A spin glass with unequal bonds on the two-leg ladder, repeating every 18 sites

The infinite two-leg ladder consists of the integer points (x, y) with y = 0 or 1, with metric R² = x² + y². Spins σ = ±1 have H = −Σ J σσ′, with bonds on the pairs at R² = 1. The couplings have period (9,0). A cell's sites are a (0,0), b (1,0), c (2,0), d (3,0), e (4,0), f (5,0), g (6,0), h (7,0), i (8,0), j (0,1), k (1,1), l (2,1), m (3,1), n (4,1), o (5,1), p (6,1), q (7,1), r (8,1). Two letters name a bond, which may cross into the next cell. Unless listed, J = 1.

Sample 1: J = −1 on bk, gh, jr, no, pq; J = −2 on ai, qr; J = 2 on cd, ef, hi, ir, lm; J = −3 on dm; J = 3 on de, fg, fo, jk, op.
Sample 2: J = −1 on ai, bk, hq; J = −2 on aj, cd; J = 2 on de, ef, gp; J = −3 on en, mn; J = 3 on bc, dm, gh, kl, op, pq, qr.
Sample 3: J = −1 on ab, aj, de, hi, lm, mn; J = 2 on cl, kl, qr; J = 3 on ai, bc, bk, fg, ir, no, pq.
Sample 4: J = −1 on ai, cd, en; J = −2 on ef, fo; J = 2 on fg, ir, jr, mn; J = −3 on ab, gp, kl, no; J = 3 on bc, cl, de, lm, op.

Bound each sample's ground-state energy per cell, E₀, over all configurations of the infinite lattice.

Per cell, E = −S + 2W, where S is the sum of the strengths |J|, and W is that sum over the broken (positive) terms. A loop with a negative product of J is frustrated: it must break a bond. If such loops are weighted so that those through each term add to at most its strength, their total weight is at most W. Those tried here repeat no letter, and loops must close in the infinite lattice.

Sample 1 has S = 46. Its shortest candidates have 4 terms (abkj, bclk, cdml, denm, efon, hirq), and the best weights give W ≥ 4. Breaking ab, cl, en, hq in every cell would pay for these, but gives ghirqp no break. Allowing up to 6 terms (10 candidates) gives 5.
The certificate puts weight 1 on abkj, cdml, denm, hirq, ghirqp. So E₀ ≥ −46 + 2·5 = −36.
Setting σ = +1 only on a, j, k, l, m, n, q breaks ab, cl, en, gh, hq, so W = 5 and E₀ = −36. The shortest loops proved 80% of W. A ground state can break terms with spare strength only at zero density, and here these are ai, bc, cd, de, dm, ef, fg, fo, jk, jr, kl, lm, no, op.

Sample 2 has S = 50. Its shortest candidates have 4 terms (bclk, cdml, efon, ghqp, hirq), and the best weights give W ≥ 3.
The certificate puts weight 1 on cdml, efon, ghqp. So E₀ ≥ −50 + 2·3 = −44.
Setting σ = −1 only on a, b, c, n breaks cl, hq, no, so W = 3 and E₀ = −44. Strength is spare on ab, ai, aj, bc, bk, cd, de, dm, ef, en, fg, gh, gp, hi, ir, jk, jr, kl, mn, op, pq, qr.

Sample 3 has S = 44. Its shortest candidates have 4 terms (airj, cdml, hirq), and the best weights give W ≥ 3.
The certificate puts weight 1 on airj, cdml, hirq. So E₀ ≥ −44 + 2·3 = −38.
Setting σ = −1 only on b, c, d, j, k, l, m breaks hi, jr, lm, so W = 3 and E₀ = −38. Strength is spare on ab, ai, bc, bk, cl, de, ef, en, fg, fo, gh, gp, ir, jk, kl, mn, no, op, pq, qr.

Sample 4 has S = 51. Its shortest candidates have 4 terms (abkj, airj, bclk, cdml, denm, ghqp), and the best weights give W ≥ 4.
The certificate puts weight 1 on airj, bclk, cdml, ghqp. So E₀ ≥ −51 + 2·4 = −43.
Setting σ = −1 only on b, c, f, g, l, m, n breaks ai, bk, dm, gh, so W = 4 and E₀ = −43. Strength is spare on ab, bc, cl, de, ef, en, fg, fo, gp, hi, ir, jk, jr, kl, lm, mn, no, op, qr.

All this took 0.1 s.